Cutting an 11-site piece of the triangular lattice into fragments: lower bounds in the attractive Hubbard model

The sites, with one orbital each, lie on a triangular grid:

 1   2       3
   4   5   6   7
         8       9
          10  11

The 15 nearest-neighbour bonds are 1–2, 4–5–6–7, 10–11, 1–4, 2–4, 2–5, 3–6, 3–7, 5–8, 6–8, 7–9, 8–10 and 9–11. The Hamiltonian is H = −t Σ hᵢⱼ + U Σ nᵢ↑nᵢ↓, where hᵢⱼ = Σσ (c†ᵢσ cⱼσ + h.c.) hops along a bond. Here t = 1 and U = −4, so energies are in units of t.

We bound E₀, the lowest energy of this finite lattice model with 13 electrons, using interacting pieces of at most five sites.

Bounds are rounded outwards (lower ones down, upper ones up). Gaps and percentages come from the printed numbers.

From above, the best determinant found gives −30.809 and a Lanczos vector of spin 1/2 over 152,460 determinants gives E₀ ≤ −32.133, with a hopping energy of −11.6. For a lower bound, put xᵢ = nᵢ − 1 and qᵢ = xᵢ²/2. Since Σxᵢ = 2, the on-site terms equal −4Σqᵢ − 4, and any multiple μ(Σxᵢ − 2) can be subtracted. If H is cut into pieces, E₀ is at least the sum of their lowest eigenvalues, each taken over all electron numbers N and spins S (Anderson's bound).

Start with the bonds. Each term is shared equally among those of the 15 pieces that contain it. Here μ = 1.2, which leaves a constant of −1.6. Like pieces share a row.

piece | how many | N, S | energy ≥
−h₁₂ − 2q₁ − (4/3)q₂ − 0.6x₁ − 0.4x₂ | 5 | 2, 0 | −3.021
−h₂₄ − (4/3)(q₂ + q₄) − 0.4(x₂ + x₄) | 1 | 2, 0 | −2.775
−h₂₅ − (4/3)q₂ − q₅ − 0.4x₂ − 0.3x₅ | 5 | 2, 0 | −2.671
−h₃₆ − 2q₃ − q₆ − 0.6x₃ − 0.3x₆ | 1 | 2, 0 | −2.929
−h₅₆ − (q₅ + q₆) − 0.3(x₅ + x₆) | 1 | 2, 0 | −2.562
−h₉,₁₁ − 2(q₉ + q₁₁) − 0.6(x₉ + x₁₁) | 2 | 2, 0 | −3.237

So E₀ ≥ −1.6 − 5×3.021 − 2.775 − 5×2.671 − 2.929 − 2.562 − 2×3.237 = −44.800. The pieces' ground states disagree: ⟨q₆⟩ is 0.311 in {5, 6} but 0.346 in {3, 6} (the symmetry-averaged trial state has 0.334). Moving a little of a term to the piece where it contributes the higher energy raises the sum.

The next table tunes the shares, then adds a free-electron piece that spans the whole graph (its minimum is −Σ|one-electron levels|), and then lets overlapping pieces trade terms Sᵢ·Sⱼ, xᵢxⱼ and longer hops that cancel in the sum. Each entry has its own tuned μ. A piece that lies inside a larger one is dropped.

pieces | how many | sites in each | equal | tuned | free piece | trades | gap/hopping energy | seconds
bonds | 15 | 2 | −44.74 | −43.96 | −37.80 | −37.80 | 49% | 1.3
stars (a site and its neighbours) | 8 | 3–5 | −35.77 | −34.36 | −34.35 | −33.92 | 15% | 2.5
connected triples | 21 | 3 | −39.72 | −35.72 | −35.53 | −35.18 | 26% | 3.4
connected sets of four | 31 | 4 | −38.73 | −34.33 | −34.33 | −34.05 | 17% | 15

For the stars, the three steps remove 39%, 0.3% and 12% of the equal shares' gap.

Here is a whole certificate on the stars, with the shares from the column “tuned” rounded. Here μ = 0.6, which leaves a constant of −2.8. A piece's slack is its mean in the trial state less its bound.

piece | copies | N, S | energy ≥ | slack
−(h₁₂ + h₁₄) − 0.85h₂₄ − 0.45(h₂₅ + h₄₅) − 4q₁ − 3.3(q₂ + q₄) + 0.45q₅ − 0.6x₁ − 0.5(x₂ + x₄) − 0.15x₅ | 1 | 4, 0 | −7.160 | 0.283
−0.15h₂₄ − 0.55(h₂₅ + h₄₅ + h₅₈) − 0.6h₅₆ − 0.2h₆₈ − 0.7(q₂ + q₄) − 4.5q₅ − 0.2q₆ − 0.55q₈ − 0.1(x₂ + x₄ + x₆) − 0.3x₅ − 0.15x₈ | 1 | 6, 0 | −4.769 | 0.452
−0.6h₃₆ − 0.35h₃₇ − 0.3h₅₆ − 0.1h₅₈ − 0.45h₆₇ − 0.4h₆₈ − 1.95q₃ + 0.1q₅ − 3.3q₆ − 0.25q₇ − 0.3q₈ − 0.3(x₃ + x₆) − 0.05x₅ − 0.2x₇ − 0.1x₈ | 1 | 6, 0 | −4.137 | 0.319
−0.4h₃₆ − 0.65h₃₇ − 0.55(h₆₇ + h₇₉) − 2.05q₃ − 0.15q₆ − 3.7q₇ − 0.4q₉ − 0.3x₃ − 0.15(x₆ + x₉) − 0.45x₇ | 1 | 4, 0 | −4.549 | 0.261
−0.1h₅₆ − 0.35h₅₈ − 0.4h₆₈ − 0.6h₈,₁₀ − 0.05q₅ − 0.35q₆ − 3.3q₈ − 0.8q₁₀ − 0.1x₅ − 0.05x₆ − 0.4x₈ − 0.15x₁₀ | 1 | 4, 0 | −3.263 | 0.316
−0.45h₇₉ − 0.75h₉,₁₁ − 0.05q₇ − 3.3q₉ − 1.15q₁₁ + 0.05x₇ − 0.3x₉ − 0.15x₁₁ | 1 | 2, 0 | −3.243 | 0.278
−0.4h₈,₁₀ − 0.75h₁₀,₁₁ + 0.15q₈ − 3.1q₁₀ − 1.35q₁₁ + 0.05x₈ − 0.35x₁₀ − 0.2x₁₁ | 1 | 4, 0 | −3.124 | 0.332
−0.25(h₉,₁₁ + h₁₀,₁₁) − 0.3q₉ − 0.1q₁₀ − 1.5q₁₁ − 0.15x₉ − 0.1x₁₀ − 0.25x₁₁ | 1 | 4, 0 | −1.474 | 0.144

So E₀ ≥ −2.8 − 7.160 − 4.769 − 4.137 − 4.549 − 3.263 − 3.243 − 3.124 − 1.474 = −34.519. The slacks add up to 2.385, which is this certificate's gap up to rounding, and 19% of that lies in the piece on {2, 4, 5, 6, 8}. The best entry in the table of all the cuts gives −33.92 ≤ E₀ ≤ −32.133.